A strict-correlation bound on the ground state of four electrons hopping on 7 sites of a face-centred cubic lattice

A finite lattice model has four spin-polarized electrons, at most one per site. With coordinates in units of 1/√2, the sites are A (2,0,0), B (1,1,0), C (0,2,0), D (1,0,1), E (2,1,1), F (1,2,1), G (1,3,2). The softened Coulomb pair energy 240/(r + 1) is rounded to w = 120, 99, 88, 80, 74, 66 at squared distances r² = 1, 2, 3, 4, 5, 7. An attraction −w to E (−170 on the site itself) gives the rounded site energies v = A −120, B −120, C −88, D −120, E −170, F −120, G −88. With n_i counting the particles on site i, the Hamiltonian is Ĥ = T + Σ v_i n_i + W, where W is the total repulsion and T hops with amplitude −t = −30 along the bonds AB, AD, AE, BC, BD, BE, BF, CF, DE, EF, FG. E₀ is its lowest eigenvalue.

Bounds are rounded outwards (lower ones down, upper ones up). Gaps come from the printed numbers.

The pair energies are
    B   C   D   E   F   G
A 120  80 120 120  88  66
B     120 120 120 120  80
C          88  88 120  88
D             120  99  74
E                 120  88
F                     120

Upper bounds. Without hopping, the best configuration (list of occupied sites) is ACEG, with repulsion 80 + 120 + 66 + 88 + 88 + 88 = 530 and site energy −466, so E₀ ≤ 64. A trial vector from diagonalizing 35 states gives E₀ ≤ −27.13, with ⟨n⟩ = A 0.65, B 0.26, C 0.70, D 0.29, E 0.91, F 0.27, G 0.92. Gaps are relative to the 91.13 that hopping gains.

Lower bounds. For any potential u, Ĥ = (T + Σ (v_i + u_i) n_i) + (W − Σ u_i n_i). The first part describes free fermions, and is at least the sum of its lowest filled levels, which are rounded down here. The second is classical, and is at least its minimum over the 35 configurations.
1. Take u = 0. The filled levels sum to −240.84 − 151.23 − 127.36 − 97.02 = −616.45. The classical minimum is 516, at ACDG. So E₀ ≥ −100.45 (gap 80%).
2. Take u = −v, which leaves bare hopping. The filled levels sum to −107.16 − 39.68 − 6.48 + 20.19 = −133.13. The classical minimum is 530 − 466 = 64, at ACEG. So E₀ ≥ −69.13 (gap 46%).
3. Take the mean field of the trial occupations, Σ_{j≠i} w_ij ⟨n_j⟩, rounded and shifted: u = (57, 153, 43, 116, 60, 162, 0). The filled levels sum to −156.81 − 95.07 − 60.38 − 54.63 = −366.89. The classical minimum is 667 − 488 = 179, at ABDF. So E₀ ≥ −187.89 (gap 176%).
4. Maximize over u, which is Kohn–Sham theory with the strictly correlated functional, and round: u = (25, 70, 14, 41, 78, 86, 0). The filled levels sum to −181.30 − 110.61 − 86.86 − 66.78 = −445.55. The classical minimum is 594 − 181 = 413, at ABFG (tied with ACEF, ACEG, AEFG, BDEG and CDEG). So E₀ ≥ −32.55 (gap 5.9%).

Before u is rounded, mixtures of the free ground states and of the classical minima share one density, A 0.74, B 0.27, C 0.72, D 0.26, E 0.81, F 0.29, G 0.92 (uncertified; rounding makes them total 4.01). The determinant of the filled levels is itself a trial state, with energy at most −25.3. The gap of 5.42 has two sources: the trial vector lies 1.22 above step 4's sum of levels and 4.20 above its classical minimum. Eight of the vector's likeliest configurations are
configuration | repulsion W | Σu | W − Σu above its minimum | probability
ACEG | 80 + 120 + 66 + 88 + 88 + 88 = 530 | 117 | 0 | 0.354
CDEG | 88 + 88 + 88 + 120 + 74 + 88 = 546 | 133 | 0 | 0.154
ABEG | 120 + 120 + 66 + 120 + 80 + 88 = 594 | 173 | 8 | 0.097
AEFG | 120 + 88 + 66 + 120 + 88 + 120 = 602 | 189 | 0 | 0.082
BDEG | 120 + 120 + 80 + 120 + 74 + 88 = 602 | 189 | 0 | 0.048
BCEG | 120 + 120 + 80 + 88 + 88 + 88 = 584 | 162 | 9 | 0.046
ACEF | 80 + 120 + 88 + 88 + 120 + 120 = 616 | 203 | 0 | 0.041
DEFG | 120 + 99 + 74 + 120 + 88 + 120 = 621 | 205 | 3 | 0.034

Changing the hopping, with u optimized anew and each gap relative to that hopping's gain:
t | E₀ ≥, with u = 0 | E₀ ≥, best u | E₀ ≤ | gap
2 | −17.3 | 62.949 | 63.165 | 26%
8 | −30.2 | 50.12 | 52.14 | 17%
20 | −62.9 | 7.67 | 12.02 | 8.4%
30 | −100.5 | −32.55 | −27.13 | 5.9%
80 | −312.9 | −247.11 | −239.08 | 2.6%
200 | −840.7 | −775.31 | −766.27 | 1.1%